Power iteration with two-sided bounds for the quantum Fredrickson–Andersen model on an open chain of three sites

The bonds ⟨ij⟩ are 1–2, 2–3. Each site is 0 or 1 (excited, at energy δ), and at least one is excited. A site flips with amplitude −g times its number of excited neighbours. Enclose the lowest eigenvalue E₀ for
  (a) g = 1 on site 2 and 3 elsewhere; δ = 2 on site 2 and 4 elsewhere
  (b) g = 3; δ = 1
  (c) g = 1; δ = 1

Bounds are rounded outwards (lower ones down, upper ones up). Percentages come from the rounded numbers as printed.

(a) No off-diagonal element is positive, so by Perron–Frobenius some ground state is nonnegative and has every symmetry. Up to the site permutation (1 3), the amplitudes (with their weights) are ψ₁ on 100 (2), ψ₂ on 010 (1), ψ₃ on 110 (2), ψ₄ on 101 (1), ψ₅ on 111 (1). The weight w counts the configurations that share an amplitude. H is symmetric for the squared norm Σ wψ², and ⟨H⟩ = Σ wψ(Hψ)/Σ wψ². On the amplitudes, H acts as
  (Hψ)₁ = 4ψ₁ − ψ₃
  (Hψ)₂ = 2ψ₂ − 6ψ₃
  (Hψ)₃ = −ψ₁ − 3ψ₂ + 6ψ₃ − 3ψ₅
  (Hψ)₄ = 8ψ₄ − 2ψ₅
  (Hψ)₅ = −6ψ₃ − 2ψ₄ + 10ψ₅

For any positive ψ, E₀ lies between the least and the greatest ratio Hψ/ψ (Collatz–Wielandt), taken entry by entry. A well-chosen constant minus H amplifies the ground state. Apply 7 − H repeatedly, removing common factors. Each row gives valid bounds, rounded outwards, with the first entry that sets each, and the best are kept:
ψ | Hψ | least ratio | greatest ratio
(1, 1, 1, 1, 1) | (3, −4, −1, 6, 2) | −4.0000 (ψ₂) | 6.0000 (ψ₄)
(4, 11, 8, 1, 5) | (8, −26, −4, −2, 0) | −2.3637 (ψ₂) | 2.0000 (ψ₁)
(20, 103, 60, 9, 35) | (20, −154, −74, 2, −28) | −1.4952 (ψ₂) | 1.0000 (ψ₁)
(120, 875, 494, 61, 273) | (−14, −1214, −600, −58, −356) | −1.3875 (ψ₂) | −0.1166 (ψ₁)
The last ψ has ⟨H⟩ = −1759136/1360747 ≤ −1.2927.

Hence −1.3875 ≤ E₀ ≤ −1.2927, a gap of 2.9% of the trial energy's depth below the best unsymmetrized configuration (at 2). Numerically (uncertified) E₀ ≈ −1.2997, so the lower bound has 93% of the slack.

(b) Now
  (Hψ)₁ = ψ₁ − 3ψ₃
  (Hψ)₂ = ψ₂ − 6ψ₃
  (Hψ)₃ = −3ψ₁ − 3ψ₂ + 2ψ₃ − 3ψ₅
  (Hψ)₄ = 2ψ₄ − 6ψ₅
  (Hψ)₅ = −6ψ₃ − 6ψ₄ + 3ψ₅

Apply 5 − H repeatedly:
ψ | Hψ | least ratio | greatest ratio
(1, 1, 1, 1, 1) | (−2, −5, −7, −4, −9) | −9.0000 (ψ₅) | −2.0000 (ψ₁)
(7, 10, 12, 9, 14) | (−29, −62, −69, −66, −84) | −7.3334 (ψ₄) | −4.1428 (ψ₁)
(64, 112, 129, 111, 154) | (−323, −662, −732, −702, −978) | −6.3507 (ψ₅) | −5.0468 (ψ₁)
The last ψ has ⟨H⟩ = (−41344 − 74144 − 188856 − 77922 − 150612)/(8192 + 12544 + 33282 + 12321 + 23716) ≤ −5.9172.

Hence −6.3507 ≤ E₀ ≤ −5.9172, a gap of 6.3% of the trial energy's depth below the best unsymmetrized configuration (at 1). Numerically E₀ ≈ −5.9519, so the lower bound has 92% of the slack.

(c) Now
  (Hψ)₁ = ψ₁ − ψ₃
  (Hψ)₂ = ψ₂ − 2ψ₃
  (Hψ)₃ = −ψ₁ − ψ₂ + 2ψ₃ − ψ₅
  (Hψ)₄ = 2ψ₄ − 2ψ₅
  (Hψ)₅ = −2ψ₃ − 2ψ₄ + 3ψ₅

Apply 3 − H repeatedly:
ψ | Hψ | least ratio | greatest ratio
(1, 1, 1, 1, 1) | (0, −1, −1, 0, −1) | −1.0000 (ψ₂) | 0.0000 (ψ₁)
(3, 4, 4, 3, 4) | (−1, −4, −3, −2, −2) | −1.0000 (ψ₂) | −0.3333 (ψ₁)
(10, 16, 15, 11, 14) | (−5, −14, −10, −6, −10) | −0.8750 (ψ₂) | −0.5000 (ψ₁)
(35, 62, 55, 39, 52) | (−20, −48, −39, −26, −32) | −0.7742 (ψ₂) | −0.5714 (ψ₁)
(125, 234, 204, 143, 188) | (−79, −174, −139, −90, −130) | −0.7436 (ψ₂) | −0.6293 (ψ₄)
The last ψ has ⟨H⟩ = −154488/225031 ≤ −0.6865.

Hence −0.7436 ≤ E₀ ≤ −0.6865, a gap of 3.4% of the trial energy's depth below the best unsymmetrized configuration (at 1). Numerically E₀ ≈ −0.6874, so the lower bound has 98% of the slack.